A particle in a polyomino of 20 squares

· · · · A · · ·
· · · · B · · ·
· C · · D E · ·
F G H I J K L M
· N O P Q R · ·
· · · · S T · ·

A to T are unit squares. Bound the lowest eigenvalue λ of the continuum −∇² in the lettered region, with ψ = 0 on its walls. Then bound the probabilities of some well-occupied squares.

Bounds, including those on probabilities, are rounded outwards (lower ones down, upper ones up). Gaps and the probabilities' ranges come from the printed bounds.

Enlarging the region lowers λ, so the enclosing 8×6 box gives λ ≥ π²(1/64 + 1/36) ≥ 0.4283. Rounding it into a disc of the same area 20 also lowers it (Faber–Krahn), so λ ≥ 2.4048²π/20 ≥ 0.9084. Along a wall-to-wall chord of length ℓ, the kinetic energy is at least π²/ℓ² per unit probability. Summed over the axis-parallel chords through a point, 1/ℓ² is 1/64 + 1/36 = 25/576 in J; 1/36 + 1/25 = 61/900 in Q; 1/64 + 1/16 = 5/64 in K; 1/25 + 1/16 = 41/400 in R; 1/64 + 1/9 = 73/576 in G; 1/25 + 1/9 = 34/225 in N; and no less in A, B, C, D, E, F, H, I, L, M, O, P, S and T. So λ ≥ 25π²/576 ≥ 0.4283.

The inscribed 5×2 rectangle GHIJKNOPQR gives λ ≤ 29π²/100 ≤ 2.863. A better trial state mixes the normalized ground states of two rectangles, each extended by zero: u₁ on GHIJKNOPQR (5×2, level 2.863) and u₂ on DEJKQRST (2×4, level 3.085). Where they overlap, (∫uᵢuⱼ, ∫∇uᵢ·∇uⱼ) is (0.386, 0.392) for u₁u₂. These are rounded to the safe side, and ψ = 5u₁ + 4u₂ has ∫ψ² ≥ 56.44 and ∫|∇ψ|² ≤ 136.615, so λ ≤ 2.421.

Hersch's method gives each shared edge its own number p, and adds p∫ψ² over that edge to the energy on one side and −p∫ψ² on the other, which changes nothing in total. Each square then separates into intervals with these Robin coefficients at their ends (∞ at walls), and λ is at least the lowest square's level. The table gives each interval's two coefficients and its ground state, with rounded constants and coordinates measured within the square, and adds up the exact levels, each rounded down.

square | x ends: ground state | y ends: ground state | level ≥
A | (∞, ∞): sin(πx) | (−2.84, ∞): sinh(2.82(1−y)) | 9.869 − 7.952 = 1.917
B | (∞, ∞): sin(πx) | (−2.82, 2.84): sinh(2.82(1−y) + 2.8) | 9.869 − 7.952 = 1.917
C | (∞, ∞): sin(πx) | (−2.84, ∞): sinh(2.82(1−y)) | 9.869 − 7.952 = 1.917
D | (∞, 0.39): sin(1.79x) | (−1.24, 2.82): sinh(1.14(1−y) + 0.43) | 3.189 − 1.290 = 1.899
E | (−0.39, ∞): sin(1.27(1−x)) | (−0.91, ∞): sin(0.515(1−y)) | 1.622 + 0.265 = 1.887
F | (∞, −2.84): sinh(2.82x) | (∞, ∞): sin(πy) | −7.952 + 9.869 = 1.917
G | (2.84, −0.69): sin(0.333x + 0.12) | (0.27, 2.84): sin(1.33(1−y) + 0.44) | 0.110 + 1.774 = 1.884
H | (0.69, −0.77): cosh(0.792x + 1.3) | (0.03, ∞): sin(1.59(1−y)) | −0.628 + 2.527 = 1.899
I | (0.77, −0.78): cosh(0.783x + 2.4) | (0.02, ∞): sin(1.58(1−y)) | −0.613 + 2.507 = 1.894
J | (0.78, 0.32): cos(0.984x − 0.67) | (0.04, 1.24): cos(0.956y − 0.042) | 0.969 + 0.913 = 1.882
K | (−0.32, 2.82): sin(0.921(1−x) + 0.32) | (0.31, 0.91): cos(1.02y − 0.29) | 0.847 + 1.044 = 1.891
L | (−2.82, 2.84): sinh(2.82(1−x) + 2.8) | (∞, ∞): sin(πy) | −7.952 + 9.869 = 1.917
M | (−2.84, ∞): sinh(2.82(1−x)) | (∞, ∞): sin(πy) | −7.952 + 9.869 = 1.917
N | (∞, −1): x | (∞, −0.27): sin(1.38y) | 1.896
O | (1, −0.77): sinh(0.709x + 0.89) | (∞, −0.03): sin(1.55y) | −0.503 + 2.407 = 1.904
P | (0.77, −0.74): sinh(0.731x + 1.8) | (∞, −0.02): sin(1.56y) | −0.535 + 2.427 = 1.892
Q | (0.74, 0.37): cos(0.995x − 0.64) | (1.44, −0.04): sin(0.947y + 0.58) | 0.990 + 0.896 = 1.886
R | (−0.37, ∞): sin(1.29(1−x)) | (0.82, −0.31): sin(0.467y + 0.52) | 1.668 + 0.218 = 1.886
S | (∞, 0.49): sin(1.83x) | (∞, −1.44): sinh(1.20y) | 3.356 − 1.442 = 1.914
T | (−0.49, ∞): sin(1.18(1−x)) | (∞, −0.82): sin(0.722y) | 1.382 + 0.520 = 1.902

Hence λ ≥ 1.882, set by J. Subdividing tightens this. Each row below uses the optimal p on its grid for the lower bound, and Rayleigh–Ritz with piecewise biquadratic functions for the upper one. Graded parts grow as 1:3:5:… from both ends.

parts per side | numbers p | functions | lower | upper | gap/upper | time
1 | 25 | 51 | 1.890 | 2.087 | 9.4% | 8 ms
2 equal | 130 | 261 | 1.954 | 2.064 | 5.3% | 20 ms
4 equal | 580 | 1161 | 2.002 | 2.055 | 2.6% | 70 ms
8 equal | 2440 | 4881 | 2.027 | 2.051 | 1.2% | 0.3 s
8 graded | 2440 | 4881 | 2.037 | 2.049 | 0.59% | 0.2 s
16 graded | 10000 | 20001 | 2.0449 | 2.0484 | 0.17% | 1.5 s

The certificate's 1.882 closes 85% of the gap between Faber–Krahn's 0.9084 and the upper bound 2.0484.

Add a potential ±v where the ground state has probability P. As a trial state it gives λ(±v) ≤ λ ± vP, so with λ ≤ 2.0484, Hersch's lower bounds on λ(+v) and λ(−v) confine P.

place | v | λ(+v) ≥ | λ(−v) ≥ | proved range of P | best trial state
J | 0.5 | 2.1572 | 1.9161 | 21.7% to 26.5% | 24.1%
Q | 0.5 | 2.1489 | 1.9239 | 20.1% to 24.9% | 22.5%
K | 0.5 | 2.1028 | 1.9724 | 10.8% to 15.2% | 13.0%
R | 0.5 | 2.0898 | 1.9891 | 8.2% to 11.9% | 10.1%